Ising model on the square lattice, with J₁, J₂, J₃, J₆ and J₇

The infinite square lattice consists of the integer points (x, y), with metric R² = x² + y². Each site has a spin σ = ±1, and H = Σ J σᵢσⱼ, counting each pair once, with couplings labelled by symmetry class.

class | R² | example | pairs per site
1 | 1 | (0,0) to (1,0) | 2
2 | 2 | (0,0) to (1,1) | 2
3 | 4 | (0,0) to (2,0) | 2
6 | 9 | (0,0) to (3,0) | 2
7 | 10 | (0,0) to (3,1) | 4

Bound the ground-state energy per site, E₀, for (J₁, J₂, J₃, J₆, J₇) = (−4, −2, −1, 1, 1), (5, −1, 1, −1, 1), (4, 3, 2, 1, −1) and (−20, 9, 4, −1, 2).

With spatial averages C = ⟨σᵢσⱼ⟩, the energy per site is E = 2J₁C₁ + 2J₂C₂ + 2J₃C₃ + 2J₆C₆ + 4J₇C₇. An inequality that holds in every state of a small cluster can be averaged over all the cluster's symmetry images. That makes it a linear constraint on these moments in any configuration, periodic or not. Below, a, b, c, … are the values on a cluster's sites, in order, and brackets give the classes of their pairs. Each step adds a constraint that the last optimum violates, and minimizes E again. The steps were picked from a wider search, with the final certificate known.

For (−4, −2, −1, 1, 1), E = −8C₁ − 4C₂ − 2C₃ + 2C₆ + 4C₇. Term by term, E ≥ −20 at the moments (C₁, C₂, C₃, C₆, C₇) = (1, 1, 1, −1, −1).
On the straight row a (0,0), b (1,0), c (3,0) [ab in class 1; bc in 3; ac in 6], ⟨(a−b+c)²⟩ = 3 − 2C₁ − 2C₃ + 2C₆ ≥ 1, as the sum is odd, so L₁ = 1 − C₁ − C₃ + C₆ ≥ 0. It was −2 at the last optimum; now linear programming gives E ≥ −16 at (1, 1, 1, 1, −1).
On the triangle a (1,0), b (3,0), c (0,1) [ac in 2; ab in 3; bc in 7], (b+c−a)² ≥ 1 gives L₂ = 1 − C₂ − C₃ + C₇ ≥ 0. It was −2, but (1, 1, −1, −1, −1) still reaches −16.
On (0,0), (1,0), (2,0) [ab, bc in 1; ac in 3], (a−b+c)² ≥ 1 gives L₃ = 1 − 2C₁ + C₃ ≥ 0. It was −2; now E ≥ −28/3 at (1/3, 1, −1/3, −1, −1/3).
On (0,0), (2,0), (1,1) [ac, bc in 2; ab in 3], (a+b−c)² ≥ 1 gives L₄ = 1 − 2C₂ + C₃ ≥ 0. It was −4/3, but (1/3, 1/3, −1/3, −1, −1) still reaches −28/3.
On (0,0), (3,1), (0,2) [ac in 3; ab, bc in 7], (a+b+c)² ≥ 1 gives L₅ = 1 + C₃ + 2C₇ ≥ 0. It was −4/3; now E ≥ −9 at (1/2, 1/2, 0, −1/2, −1/2).
The certificate is E + 9 = 2L₁ + (7/2)L₂ + 3L₃ + (1/4)L₄ + (1/4)L₅, in which no term is negative. From above, a search of periodic cells suggests σ = −1 only where x − y ≡ 0, 1, 2, 3 mod 8 (8-site cell). Per cell 4 of 16, 4 of 16, 8 of 16, 12 of 16 and 24 of 32 pairs are antiparallel, which matches the optimum, so E₀ = −9.
Relative to the ordering energy (a uniformly random configuration’s energy minus this one’s), 9, the gap went 122%, 78%, 78%, 3.7%, 3.7%, 0, and dropping one constraint reopens it to 33% (L₁), 78% (L₂), 33% (L₃), 3.7% (L₄) or 3.7% (L₅). As C₆ = −1/2 + L₁ − (3/4)L₂ − (1/2)L₃ + (3/8)L₄ + (3/8)L₅, any configuration within ε of E₀ has −1/2 − (3/14)ε ≤ C₆ ≤ −1/2 + (3/2)ε.

For (5, −1, 1, −1, 1), E = 10C₁ − 2C₂ + 2C₃ − 2C₆ + 4C₇. With L₁ to L₅, E ≥ −15 at (−1, 1/2, 0, 1, −1/2).
On the sites of L₁, (a+b−c)² ≥ 1 gives L₆ = 1 + C₁ − C₃ − C₆ ≥ 0. It was −1; now E ≥ −14 at (−1, 0, −1, 1, 0).
On the sites of L₃, (a+b+c)² ≥ 1 gives L₇ = 1 + 2C₁ + C₃ ≥ 0. It was −2; now E ≥ −9 at (−1/2, 1/2, 0, 1/2, −1/2).
The certificate is E + 9 = (3/2)L₂ + (1/4)L₄ + (5/4)L₅ + 2L₆ + 4L₇. Take σ = −1 only where x − y ≡ 0, 1, 3, 6 mod 8 (8-site cell). Per cell 12 of 16, 4 of 16, 8 of 16, 4 of 16 and 24 of 32 pairs are antiparallel, which matches the optimum, so E₀ = −9.
Relative to the ordering energy, 9, the gap went 67%, 56%, 0, and dropping one constraint reopens it to 33% (L₂), 3.7% (L₄), 19% (L₅), 33% (L₆) or 56% (L₇). For general couplings the multipliers are (J₁ − J₂ − 2J₃ + 3J₆ + 2J₇)/2 on L₂, (2J₃ − J₁ − 3J₂ − 3J₆ − 2J₇)/4 on L₄, (J₂ + 2J₃ + 6J₇ − J₁ − 3J₆)/4 on L₅, −2J₆ on L₆ and J₁ + J₆ on L₇. Varying J₂ alone, the proof holds for −6 ≤ J₂ ≤ −2/3. Below −6 the structure is beaten by σ = −1 only where x + y ≡ 0 mod 2 (2-site √2×√2 cell), with moments (−1, 1, 1, −1, 1).

For (4, 3, 2, 1, −1), E = 8C₁ + 6C₂ + 4C₃ + 2C₆ − 4C₇. With L₁ to L₇, E ≥ −16 at (−1, −1, 1, −1, 1).
On the centred square a (0,−1), b (−1,0), c (0,0), d (1,0), e (0,1) [ac, bc, cd, ce in 1; ab, ad, be, de in 2; ae, bd in 3], ⟨(a+b+c+d+e)²⟩ = 5 + 8C₁ + 8C₂ + 4C₃ ≥ 1, so L₈ = 1 + 2C₁ + 2C₂ + C₃ ≥ 0. It was −2; now E ≥ −10 at (−1, 0, 1, −1, 1).
On a (−1,−1), b (0,0), c (1,0), d (2,0), e (0,1), f (1,1), g (0,2) [bc, be, cd, cf, ef, eg in 1; ab, bf, ce, df, fg in 2; bd, bg in 3; ac, ae, cg, de in a further class 4, with R² = 5; af, dg in a further class 5, with R² = 8; ad, ag in 7], ⟨(b+c+d+e+f+g−a)²⟩ = 7 + 12C₁ + 6C₂ + 4C₃ − 4C₇ ≥ 1, so L₉ = 3 + 6C₁ + 3C₂ + 2C₃ − 2C₇ ≥ 0. It was −3; now E ≥ −9 at (1/4, −1/2, −1/2, −1, 1).
On a (0,0), b (1,0), c (2,0), d (3,0), e (0,1), f (1,1), g (3,1) [ab, ae, bc, bf, cd, dg, ef in 1; af, be, cf, cg in 2; ac, bd, fg in 3; bg, ce, df in 4; ad, eg in 6; ag, de in 7], ⟨(2a+b+c+2d−e+f−g)²⟩ = 13 + 2C₁ + 2C₂ + 6C₃ + 10C₆ − 8C₇ ≥ 1, so L₁₀ = 6 + C₁ + C₂ + 3C₃ + 5C₆ − 4C₇ ≥ 0. It was −19/4; now E ≥ −37/5 at (1/10, −4/5, 2/5, −1/2, 1).
On a (0,−1), b (−3,0), c (−1,0), d (0,0), e (1,0), f (3,0), g (0,1), add these lines, whose means follow the arrows:
  −(ad + dg) → −2C₁
  ac + ae + cg + eg → 4C₂
  ag + ce − (bc + ef) → 0, in class 3
  bd + df → 2C₆
  −(ab + af + bg + fg) → −4C₇
Over 2⁷ states the least sum is −4, so L₁₁ = 2 − C₁ + 2C₂ + C₆ − 2C₇ ≥ 0. It was −11/5; now E ≥ −20/3 at (−1/3, −1/3, 1/3, −1, 1/3).
The certificate is E + 20/3 = L₈ + L₉ + (1/3)L₁₀ + (1/3)L₁₁. Take σ = −1 only where 3x + y ≡ 0, 1, 2 mod 6 (6-site cell). Per cell 8 of 12, 8 of 12, 4 of 12, 12 of 12 and 8 of 24 pairs are antiparallel, which matches the optimum, so E₀ = −20/3.
Relative to the ordering energy, 20/3, the gap went 140%, 50%, 35%, 11%, 0, and dropping one constraint reopens it to 17% (L₈), 41% (L₉), 20% (L₁₀) or 11% (L₁₁). For general couplings the multipliers are (5J₂ + 8J₃ + 13J₇ − 3J₁)/6 on L₈, (3J₁ − J₂ − 4J₃ − 5J₇)/6 on L₉, (4J₃ − J₁ − J₂ − J₇)/6 on L₁₀, (3J₂ − J₁ − 4J₃ − 5J₇)/6 on L₁₁ and (3J₁ + J₂ − 8J₃ + 6J₆ + 5J₇)/3 on (1 + C₆). Varying J₇ alone, the proof holds for −1 ≤ J₇ ≤ −3/5.

For (−20, 9, 4, −1, 2), E = −40C₁ + 18C₂ + 8C₃ − 2C₆ + 8C₇. With L₁ to L₁₁, E ≥ −60 at (1, −1, 1, 1, −1).
On (0,0), (1,0), (0,1) [ab, ac in 1; bc in 2], (b+c−a)² ≥ 1 gives L₁₂ = 1 − 2C₁ + C₂ ≥ 0. It was −2; now E ≥ −27 at (1/4, −1/2, −1/2, 1, −1/4).
On the sites of L₁, (b+c−a)² ≥ 1 gives L₁₃ = 1 − C₁ + C₃ − C₆ ≥ 0. It was −3/4; now E ≥ −51/2 at (1/4, −1/2, −1/2, 1/4, −1/4).
On the sites of L₄, (a+b+c)² ≥ 1 gives L₁₄ = 1 + 2C₂ + C₃ ≥ 0. It was −1/2; now E ≥ −76/3 at (1/3, −1/3, −1/3, 1/3, −1/3).
On a (0,−1), b (0,0), c (1,0), d (3,0), e (0,1) [ab, bc, be in 1; ac, ce in 2; ae, cd in 3; bd in 6; ad, de in 7], ⟨(a−b+c+d+e)²⟩ = 5 − 6C₁ + 4C₂ + 4C₃ − 2C₆ + 4C₇ ≥ 1, so L₁₅ = 2 − 3C₁ + 2C₂ + 2C₃ − C₆ + 2C₇ ≥ 0. It was −4/3; now E ≥ −116/5 at (3/5, 1/5, 1/5, −1/5, −3/5).
On a (1,−1), b (0,0), c (1,0), d (2,0), e (−1,1), f (0,1), g (1,1), k (0,2), l (2,2), add:
  −2(ac + cd + ef + fk) − 6(bc + bf) − 8(cg + fg) → −36C₁
  8cf + 6bg + 2(dg + gk) + ab + ad + be + ek − 4gl → 18C₂
  2(ag + eg) + bd + bk → 6C₃
  2(al + el) + ak + de → 6C₇
  4(cl + fl) − 2(af + ce + ck + df) → 0, in class 4
  3ae + dk − 4bl → 0, in class 5
Over 2⁹ states the least sum is −18, so L₁₆ = 3 − 6C₁ + 3C₂ + C₃ + C₇ ≥ 0. It was −2/5; now E ≥ −22 at (2/3, 1/3, 1/3, 2/3, −1/3).
On (0,0), (3,0), (0,1) [ac in 1; ab in 6; bc in 7], (b+c−a)² ≥ 1 gives L₁₇ = 1 − C₁ − C₆ + C₇ ≥ 0. It was −2/3; now E ≥ −21 at (1/2, 0, 0, 1/2, 0).
The certificate is E + 21 = (3/2)L₃ + (1/2)L₁₂ + (1/2)L₁₅ + (11/2)L₁₆ + (3/2)L₁₇. Take σ = −1 only where y ≡ 0, 1 mod 4 (4-site cell). Per cell 2 of 8, 4 of 8, 4 of 8, 2 of 8 and 8 of 16 pairs are antiparallel, which matches the optimum, so E₀ = −21.
Relative to the ordering energy, 21, the gap went 186%, 29%, 21%, 21%, 10%, 4.8%, 0, and dropping one constraint reopens it to 3.1% (L₃), 1.6% (L₁₅), 10% (L₁₆) or 4.8% (L₁₇). Dropping just L₁₂ costs nothing. The simpler choice of σ = −1 only where y ≡ 0 mod 2 (2-site cell) has moments (0, −1, 1, 0, −1), so the certificate's nonzero term is L₃ = 2, and it lies (3/2)·2 = 3 above the lower bound.

The searches whose results were kept took 0.3 s, with candidate clusters and inequalities already listed.